Barta's bound for the Heisenberg model on a 10-site fragment of the simple cubic lattice

For 10 spins 1/2, H = Σ Sᵢ·Sⱼ over 12 bonds: 1–2, 1–5, 2–6, 3–5, 3–9, 4–5, 4–7, 5–6, 5–8, 5–10, 7–8, 9–10. Bound the lowest energy E with total Sᶻ = 1, and the step from E to the lowest energy with Sᶻ = 2.

Bounds are rounded outwards (lower ones down, upper ones up) unless marked “about”. Errors and the step's range come from the printed bounds.

Rotating the sublattice {2,5,7,9} by π about z (Marshall) makes every exchange element −1/2, so E ≥ min Hψ/ψ for any ψ > 0 on the 210 configurations with 4 spins down. By Lieb–Mattis the ground state has spin (6 − 4)/2 = 1, so E is its energy. If a counts antiparallel bonds, ψ = 1 has Hψ/ψ = 3 − a. As a is at most 12 and averages 12×2×4×6/(10×9) = 32/5, −9 ≤ E ≤ −3.400.

Take ψ = tᵃ with t = 1.31. Exchanging an antiparallel bond's spins adds −½t^(the change in a) to the diagonal energy. The worst configuration at each a:
a | configurations | down spins of the worst | Hψ/ψ
12 | 1 | {2,5,7,9} | −3 − ½(6t⁻² + 6t⁻⁶) ≥ −5.342
10 | 6 | {2,3,5,7} | −2 − ½(t² + 5t⁻² + 4t⁻⁴) ≥ −4.994
8 | 60 | {1,6,7,9} | −1 − ½(2t² + 4 + 2t⁻²) ≥ −5.299
6 | 110 | {1,2,7,9} | −½(t⁶ + t² + 4) ≥ −5.386
4 | 33 | {1,2,4,7} | 1 − ½(2t⁴ + 2t²) ≥ −3.662
So E ≥ −5.386. Raising t worsens the row a = 6, and lowering it a = 12. Numerically, those values of a hold 15% and 29% of the true state's weight.

For comparison, H is the sum of the stars of 2 and 6 bonds around {2,5,7,9}, with the minima −(2 + 2)/4 and −(6 + 2)/4, so E ≥ −3×1 − 2 = −5.

The eigenvector certifies −4.75738 ≤ E ≤ −4.75737. Barta's and Rayleigh's bounds, each optimized, with parameters counted after symmetry and errors relative to that upper end:
  tᵃ (1 parameter): −5.355 (13%) and −4.378 (8.0%)
  a factor per bond and site (4 parameters): −4.947 (4.0%) and −4.633 (2.6%)
  + pairs at distance 2 (6 parameters): −4.846 (1.9%) and −4.7557 (0.035%)
  + all pairs (6 parameters): −4.846 (1.9%) and −4.7557 (0.035%)
Rayleigh's best t is about 1.527, and at its unrounded value Barta's bound is about −9.5.

With 3 spins down, such functions give [−3.683, −3.548]. So by them alone the step lies between −3.683 + 4.7557 = 1.0727 and −3.548 + 4.846 = 1.298. That sector's eigenvector certifies [−3.57822, −3.57821], and the two eigenvectors narrow the difference to [1.17915, 1.17917].